The equation of state of the Hubbard model on the chain

Spin-½ electrons move on an infinite one-dimensional lattice. The bonds are j–(j+1). Each site has two bonds.

  H = −Σ_bonds t T_ij + Σ_sites U d_i,

with T_ij = Σ_σ (c†_iσ c_jσ + h.c.), n_i = n_i↑ + n_i↓ and d_i = n_i↑ n_i↓. Here t = 1 and U = 1. Let e(n) be the ground-state energy per site at n electrons per site. What do bounds on it prove about the chemical potential, the charge gap at n = 1 and phase separation?

Bounds are rounded outwards (lower ones down, upper ones up), and the lines' intercepts down; a tiny safety margin can shift even round values. Percentages come from the printed numbers.

Lower bounds come from Anderson's argument. In a symmetry-averaged state equivalent terms have equal means, so one cell of H − μ Σ n_i has the same mean as any cluster operator h with the same total coefficient for each type of term. That mean is at least the lowest level of h over all particle numbers. The coefficients are optimized on the sites 0 1 2 3, and then on 0 1 2 3 4 5 6 7, there with T_ij and S_i·S_j allowed on further pairs (S_i the spin at i), in 7 s a point. Upper bounds are from matrix-product states of bond dimension up to 56. The gap between the two is given relative to the energy that the upper bound gains over uncorrelated sites, filled at random so as to minimize just the on-site terms.

At n = 1, with sites numbered from 1 as listed, the coefficients on four sites, at μ = 0.09, round to
  h = −0.5(T_12 + T_34)/2 − 0.5 T_23 + 0.12(d_1 + d_4)/2 + 0.88(d_2 + d_3)/2 + 0.14(n_1 + n_4)/2 − 0.23(n_2 + n_3)/2.
With 0, 1, 2, … electrons the lowest levels are about 0.00, −0.70, −1.239, −1.267, −1.271, −1.07, −0.84, −0.09, 0.82. The proved minimum gives e ≥ −1.2709 + 0.09 = −1.1809.

The table's other lower bounds, including all those on 8 sites, come from separate certificates that are not shown. Unless stated otherwise, what follows uses the better lower bound in each row. Each certificate holds at every density, as a line of slope μ below e(n).
n | lower bound, 4 sites | lower bound, 8 sites | upper bound | uncorrelated sites | gap | the better bound's line
1/5 | −0.4001 | −0.3935 | −0.3864 | 0 | 1.8% | −0.0125 − 1.905n
1/4 | −0.5001 | −0.4885 | −0.4755 | 0 | 2.7% | −0.0585 − 1.72n
1/3 | −0.6495 | −0.6262 | −0.6144 | 0 | 1.9% | −0.0942 − 1.596n
1/2 | −0.9464 | −0.8704 | −0.8465 | 0 | 2.8% | −0.2964 − 1.148n
2/3 | −1.0833 | −1.0269 | −1.0033 | 0 | 2.4% | −0.5276 − 0.749n
3/4 | −1.1306 | −1.0803 | −1.0489 | 0 | 3.0% | −0.7436 − 0.449n
4/5 | −1.1522 | −1.0931 | −1.0649 | 0 | 2.6% | −0.9435 − 0.187n
1 | −1.1809 | −1.0736 | −1.0397 | 0 | 3.3% | −1.4996 + 0.426n
5/4 | −0.8806 | −0.8303 | −0.7989 | 0.2500 | 3.0% | −2.5791 + 1.399n
Exactly, e(0) = 0 and e(2) = 1.

Since e is convex, its slopes on either side of n lie between those of any chords to a lower and a higher density. The best chords give:
  n = 1/5: μ ≥ (−0.3935 − 0)/0.2 ≥ −1.97 and μ ≤ (−0.6144 + 0.3935)/(2/15) ≤ −1.65
  n = 1/4: μ ≥ (−0.4885 − 0)/0.25 ≥ −1.96 and μ ≤ (−0.6144 + 0.4885)/(1/12) ≤ −1.51
  n = 1/3: μ ≥ (−0.6262 + 0.3864)/(2/15) ≥ −1.80 and μ ≤ (−0.8465 + 0.6262)/(1/6) ≤ −1.32
  n = 1/2: μ ≥ (−0.8704 + 0.6144)/(1/6) ≥ −1.54 and μ ≤ (−1.0033 + 0.8704)/(1/6) ≤ −0.79
  n = 2/3: μ ≥ (−1.0269 + 0.8465)/(1/6) ≥ −1.09 and μ ≤ (−1.0649 + 1.0269)/(2/15) ≤ −0.28
  n = 3/4: μ ≥ (−1.0803 + 1.0033)/(1/12) ≥ −0.93 and μ ≤ (−1.0397 + 1.0803)/0.25 ≤ 0.17
  n = 4/5: μ ≥ (−1.0931 + 1.0033)/(2/15) ≥ −0.68 and μ ≤ (−1.0397 + 1.0931)/0.2 ≤ 0.27
  n = 1: μ ≥ (−1.0736 + 1.0649)/0.2 ≥ −0.05 and μ ≤ (−0.7989 + 1.0736)/0.25 ≤ 1.10
  n = 5/4: μ ≥ (−0.8303 + 1.0397)/0.25 ≥ 0.83 and μ ≤ (1 + 0.8303)/0.75 ≤ 2.45
The charge gap at n = 1, the jump of the slope, is at most 1.10 + 0.05 = 1.15. Chords cannot show that it is positive.

If two densities coexist, e is linear between them. That rules out these pairs, and any that enclose them:
  0 and 1/3: mixed with weights 2/5 and 3/5, they have energy at least −0.3758, but e(1/5) ≤ −0.3864;
  1/5 and 1/2: mixed with weights 5/9 and 4/9, they have energy at least −0.6055, but e(1/3) ≤ −0.6144;
  1/3 and 2/3: mixed with weights 1/2 and 1/2, they have energy at least −0.8266, but e(1/2) ≤ −0.8465;
  1/2 and 4/5: mixed with weights 4/9 and 5/9, they have energy at least −0.9942, but e(2/3) ≤ −1.0033;
  2/3 and 1: mixed with weights 3/5 and 2/5, they have energy at least −1.0456, but e(4/5) ≤ −1.0649;
  4/5 and 5/4: mixed with weights 5/9 and 4/9, they have energy at least −0.9763, but e(1) ≤ −1.0397;
  1 and 2: mixed with weights 3/4 and 1/4, they have energy at least −0.5552, but e(5/4) ≤ −0.7989.

At a given μ the density minimizes e − μn. A line a + sn and a trial value Φ of e − μn then require a + (s − μ)n ≤ Φ.
  At μ = −1.2 the state with n = 1/2 reaches −0.2465, so n ≥ (−0.2465 + 0.0942)/(−1.596 + 1.2) ≥ 0.38 and n ≤ (−0.2465 + 0.5276)/(−0.749 + 1.2) ≤ 0.63.
  At μ = −0.6 the state with n = 2/3 reaches −0.6033, so n ≥ (−0.6033 + 0.2964)/(−1.148 + 0.6) ≥ 0.56 and n ≤ (−0.6033 + 0.9435)/(−0.187 + 0.6) ≤ 0.83.
  At μ = 0.1 the state with n = 4/5 reaches −1.1449, so n ≥ (−1.1449 + 0.7436)/(−0.449 − 0.1) ≥ 0.73 and n ≤ (−1.1449 + 1.4996)/(0.426 − 0.1) ≤ 1.09.
  At μ = 0.7 the state with n = 1 reaches −1.7397, so n ≥ (−1.7397 + 0.9435)/(−0.187 − 0.7) ≥ 0.89 and n ≤ (−1.7397 + 2.5791)/(1.399 − 0.7) ≤ 1.21.